4-state Potts model on the pyrochlore lattice, with J₁, J₂, J₃ and J₃′

The infinite pyrochlore lattice has sites (0,0,0), (1,1,0), (1,0,1), (0,1,1), repeated with periods (2,2,0), (2,0,2) and (0,2,2), with metric R² = x² + y² + z². Each site has one of 4 colours s, and H = Σ J δ(sᵢ, sⱼ), counting each pair once, with couplings labelled by symmetry class.

class | R² | example | pairs per site
1 | 2 | (0,0,0) to (1,1,0) | 3
2 | 6 | (0,0,0) to (2,−1,1) | 6
3 | 8 | (0,0,0) to (−2,2,0), no site at its midpoint | 3
3′ | 8 | (0,0,0) to (2,2,0), a site at its midpoint | 3

Bound the ground-state energy per site, E₀, for (J₁, J₂, J₃, J₃′) = (4, 2, 2, −1), (8, 6, 1, 1) and (2, 1, −1, 2).

With spatial averages P = ⟨δ(sᵢ, sⱼ)⟩, the energy per site is E = 3J₁P₁ + 6J₂P₂ + 3J₃P₃ + 3J₃′P₃′. An inequality that holds in every state of a small cluster can be averaged over all the cluster's symmetry images. That makes it a linear constraint on these moments in any configuration, periodic or not. Below, a, b, c, … are the values on a cluster's sites, in order, and brackets give the classes of their pairs. Each step adds a constraint that the last optimum violates, and minimizes E again. The steps were picked from a wider search, with the final certificate known.

For (4, 2, 2, −1), E = 12P₁ + 12P₂ + 6P₃ − 3P₃′. Term by term, E ≥ −3 at the moments (P₁, P₂, P₃, P₃′) = (0, 0, 0, 1).
On the equilateral triangle a (0,0,0), b (2,2,0), c (2,0,2) [bc in class 3; ab, ac in 3′], weights −1, 1, 1 give ⟨Σ N²⟩ = 3 + 2P₃ − 4P₃′ ≥ 1, or L₁ = 1 + P₃ − 2P₃′ ≥ 0. Here N is the total weight of the sites of one colour, and 4 integers with a given sum have the least Σ N² when as equal as possible. It was −1 at the last optimum; now linear programming gives E ≥ −3/2 at (0, 0, 0, 1/2).
On the regular tetrahedron a (0,0,0), b (2,2,0), c (2,0,2), d (0,2,2) [bc, bd, cd in 3; ab, ac, ad in 3′], weights −1, 1, 1, 1 give ⟨Σ N²⟩ = 4 + 6P₃ − 6P₃′ ≥ 1+1, or L₂ = 1 + 3P₃ − 3P₃′ ≥ 0. It was −1/2; now E ≥ −1 at (0, 0, 0, 1/3).
On a (1,1,0), b (2,2,0), c (1,0,1), d (0,1,1), e (2,0,2) [ab, ac, ad, cd, ce in 1; ae, bc, bd, de in 2; be in 3], unit weights give ⟨Σ N²⟩ = 5 + 10P₁ + 8P₂ + 2P₃ ≥ 4+1+1+1, or L₃ = −1 + 5P₁ + 4P₂ + P₃ ≥ 0. It was −1; now E ≥ 7/5 at (1/5, 0, 0, 1/3).
On a (1,1,0), b (2,2,0), c (1,0,1), d (2,0,2), e (0,2,2) [ab, ac, cd in 1; ad, ae, bc, ce in 2; bd, be, de in 3], unit weights give ⟨Σ N²⟩ = 5 + 6P₁ + 8P₂ + 6P₃ ≥ 4+1+1+1, or L₄ = −1 + 3P₁ + 4P₂ + 3P₃ ≥ 0. It was −2/5; now E ≥ 3/2 at (1/6, 0, 1/6, 1/2).
On a (1,1,0), b (2,2,0), c (1,0,1), d (0,1,1), e (2,0,2), f (0,2,2) [ab, ac, ad, cd, ce, df in 1; ae, af, bc, bd, cf, de in 2; be, bf, ef in 3], unit weights give ⟨Σ N²⟩ = 6 + 12P₁ + 12P₂ + 6P₃ ≥ 4+4+1+1, or L₅ = −2 + 6P₁ + 6P₂ + 3P₃ ≥ 0. It was −1/2; now E ≥ 11/6 at (1/9, 0, 4/9, 13/18).
On the tetrahedron a (0,0,0), b (2,2,0), c (0,1,1), d (2,0,2) [ac in 1; bc, cd in 2; bd in 3; ab, ad in 3′], weights −1, 1, 1, 1 give ⟨Σ N²⟩ = 4 − 2P₁ + 4P₂ + 2P₃ − 4P₃′ ≥ 1+1, or L₆ = 1 − P₁ + 2P₂ + P₃ − 2P₃′ ≥ 0. It was −1/9; now E ≥ 15/8 at (1/12, 1/24, 5/12, 17/24).
On a (0,0,0), b (1,1,0), c (2,2,0), d (1,0,1), e (0,1,1), f (2,0,2), g (0,2,2) [ab, ad, ae, bc, bd, be, de, df, eg in 1; bf, bg, cd, ce, dg, ef in 2; cf, cg, fg in 3; ac, af, ag in 3′], weights −1, 1, 1, 1, 1, 1, 1 give ⟨Σ N²⟩ = 7 + 6P₁ + 12P₂ + 6P₃ − 6P₃′ ≥ 4+1+1+1, or L₇ = P₁ + 2P₂ + P₃ − P₃′ ≥ 0. It was −1/8; now E ≥ 2 at (0, 1/6, 1/3, 2/3).
The certificate is E − 2 = L₁ + L₃ + L₅ + L₇, in which no term is negative. From above, a search of periodic cells suggests colour 1 at (0,1,1), (3,2,1), (1,4,1), (0,3,3); colour 2 at (1,0,1), (2,3,1), (0,5,1), (1,2,3); colour 3 at (0,0,0), (2,2,0), (1,5,0), (1,3,2); otherwise colour 4, with periods (2,0,2), (2,4,−2), (−2,4,2) (16-site cell). Per cell 0 of 48, 16 of 96, 16 of 48 and 32 of 48 pairs are alike, which matches the optimum, so E₀ = 2.
Relative to the ordering energy (a uniformly random configuration’s energy minus this one’s), 27/4 − 2 = 19/4, the gap went 105%, 74%, 63%, 13%, 11%, 3.5%, 2.6%, 0, and dropping one constraint reopens it to 5.3% (L₅) or 2.6% (L₇). Dropping just L₁ or L₃ costs nothing. For general couplings the multipliers are J₁ − 3J₂ + J₃ − J₃′ on L₁, J₁ − 2J₃ − J₃′ on L₃, 2J₃ + J₃′ − J₂ on L₅ and 6J₂ − 2J₁ − 2J₃ − J₃′ on L₇. Varying J₃′ alone, the proof holds for −2 ≤ J₃′ ≤ 0. Below −2 the structure is beaten by colour 1 at (0,0,0); colour 2 at (0,1,1); colour 3 at (1,1,0); otherwise colour 4, with periods (2,2,0), (2,0,2), (0,2,2) (4-site cell), with moments (0, 0, 1, 1). Above 0 it is beaten by colour 1 at (0,0,0), (2,3,1), (0,5,1), (1,2,3); colour 2 at (1,1,0), (3,3,0), (1,4,1), (0,2,2); colour 3 at (0,4,0), (0,1,1), (3,2,1), (0,3,3); otherwise colour 4, with periods (2,0,2), (2,4,−2), (−2,4,2) (16-site cell), with moments (0, 1/4, 1/6, 1/2).

For (8, 6, 1, 1), E = 24P₁ + 36P₂ + 3P₃ + 3P₃′. With L₁ to L₇, E ≥ 3 at (0, 0, 1, 0).
On a (2,1,−1), b (0,0,0), c (2,2,0), d (1,0,1), e (0,1,1) [ac, bd, be, de in 1; ab, ad, cd, ce in 2; ae, bc in 3′], unit weights give ⟨Σ N²⟩ = 5 + 8P₁ + 8P₂ + 4P₃′ ≥ 4+1+1+1, or L₈ = −1 + 4P₁ + 4P₂ + 2P₃′ ≥ 0. It was −1; now E ≥ 9/2 at (0, 0, 1, 1/2).
On a (2,1,−1), b (0,0,0), c (1,1,0), d (2,2,0), e (1,0,1) [ac, ad, bc, be, cd, ce in 1; ab, ae, de in 2; bd in 3′], unit weights give ⟨Σ N²⟩ = 5 + 12P₁ + 6P₂ + 2P₃′ ≥ 4+1+1+1, or L₉ = −1 + 6P₁ + 3P₂ + P₃′ ≥ 0. It was −1/2; now E ≥ 5 at (1/9, 0, 4/9, 1/3).
On a (2,1,−1), b (0,0,0), c (1,1,0), d (2,2,0), e (1,0,1), f (0,1,1) [ac, ad, bc, be, bf, cd, ce, cf, ef in 1; ab, ae, de, df in 2; af, bd in 3′], unit weights give ⟨Σ N²⟩ = 6 + 18P₁ + 8P₂ + 4P₃′ ≥ 4+4+1+1, or L₁₀ = −2 + 9P₁ + 4P₂ + 2P₃′ ≥ 0. It was −1/3; now E ≥ 11/2 at (1/9, 0, 4/9, 1/2).
On a (2,1,−1), b (1,2,−1), c (0,0,0), d (1,1,0), e (2,2,0), f (1,0,1), g (0,1,1) [ab, ad, ae, bd, be, cd, cf, cg, de, df, dg, fg in 1; ac, af, bc, bg, ef, eg in 2; ag, bf, ce in 3′], unit weights give ⟨Σ N²⟩ = 7 + 24P₁ + 12P₂ + 6P₃′ ≥ 4+4+4+1, or L₁₁ = −1 + 4P₁ + 2P₂ + P₃′ ≥ 0. It was −1/18; now E ≥ 17/3 at (1/9, 0, 4/9, 5/9).
On a (1,1,0), b (2,2,0), c (1,0,1), d (0,1,1), e (2,0,2), f (0,2,2), with [ab] for δ(a, b), add these lines, whose means follow the arrows:
  2([ab] + [ac] + [ad] + [cd] + [ce] + [df]) → 12P₁
  2([ae] + [af] + [bc] + [bd] + [cf] + [de]) → 12P₂
  [be] + [bf] + [ef] → 3P₃
Over 4⁶ states the least sum is 3, so L₁₂ = −1 + 4P₁ + 4P₂ + P₃ ≥ 0. It was −1/9; now E ≥ 6 at (0, 0, 1, 1).
The certificate is E − 6 = 3L₁₁ + 3L₁₂ + 18P₂. Take colour 1 at (0,0,0); colour 2 at (0,1,1); colour 3 at (1,1,0); otherwise colour 4, with periods (2,2,0), (2,0,2), (0,2,2) (4-site cell). Per cell 0 of 12, 0 of 24, 12 of 12 and 12 of 12 pairs are alike, which matches the optimum, so E₀ = 6.
Relative to the ordering energy, 33/2 − 6 = 21/2, the gap went 29%, 14%, 9.5%, 4.8%, 3.2%, 0, and dropping one constraint reopens it to 2.4% (L₁₁) or 3.2% (L₁₂). For general couplings the multipliers are 3J₁ − 12J₃ − 12J₃′ on L₇, 3J₁ − 12J₃ − 9J₃′ on L₁₁, 15J₃ + 12J₃′ − 3J₁ on L₁₂ and 6J₂ − 12J₃ − 6J₃′ on P₂. Varying J₂ alone, the proof holds for J₂ ≥ 3. Below 3 the structure is beaten by colour 1 at (0,1,1), (3,2,1), (1,4,1), (0,3,3); colour 2 at (1,0,1), (2,3,1), (0,5,1), (1,2,3); colour 3 at (0,0,0), (2,2,0), (1,5,0), (1,3,2); otherwise colour 4, with periods (2,0,2), (2,4,−2), (−2,4,2) (16-site cell), with moments (0, 1/6, 1/3, 2/3).

For (2, 1, −1, 2), E = 6P₁ + 6P₂ − 3P₃ + 6P₃′. With L₁ to L₁₂, E ≥ −3/2 at (1/4, 0, 1, 0).
On the octahedron a (2,1,−1), b (1,2,−1), c (0,0,0), d (2,2,0), e (1,0,1), f (0,1,1) [ab, ad, bd, ce, cf, ef in 1; ac, ae, bc, bf, de, df in 2; af, be, cd in 3′], unit weights give ⟨Σ N²⟩ = 6 + 12P₁ + 12P₂ + 6P₃′ ≥ 4+4+1+1, or L₁₃ = −2 + 6P₁ + 6P₂ + 3P₃′ ≥ 0. It was −1/2; now E ≥ −1 at (1/6, 1/6, 1, 0).
The certificate is E + 1 = L₁₃ + 3(1 − P₃) + 3P₃′. Take colour 1 at (1,0,1), (0,1,1), (3,2,1), (2,3,1), (0,−1,3), (−1,0,3), (2,1,3), (1,2,3); colour 2 at (2,1,−1), (0,0,0), (−2,2,0), (2,−1,1), (0,−2,2), (−2,0,2), (0,3,3), (0,1,5); colour 3 at (1,2,−1), (3,3,0), (−1,2,1), (1,−1,2), (−1,1,2), (3,0,3), (1,1,4), (1,0,5); otherwise colour 4, with periods (4,4,0), (4,0,4), (0,4,4) (32-site cell). Per cell 16 of 96, 32 of 192, 96 of 96 and 0 of 96 pairs are alike, which matches the optimum, so E₀ = −1.
Relative to the ordering energy, 15/4 + 1 = 19/4, the gap went 11%, 0, and dropping one constraint reopens it to 11% (L₁₃). The simpler choice of colour 1 at (1,0,1), (3,2,1), (1,4,1), (1,2,3); colour 2 at (1,1,0), (0,1,1), (2,3,1), (1,3,2); colour 3 at (0,0,0), (2,2,0), (0,4,0), (0,2,2); otherwise colour 4, with periods (2,0,2), (2,4,−2), (−2,4,2) (16-site cell) has moments (1/12, 1/12, 1, 1/2), so the certificate's nonzero terms are L₁₃ = 1/2 and P₃′ = 1/2, and it lies 1/2 + 3·(1/2) = 2 above the lower bound.

The searches whose results were kept took 0.1 s, with candidate clusters and inequalities already listed.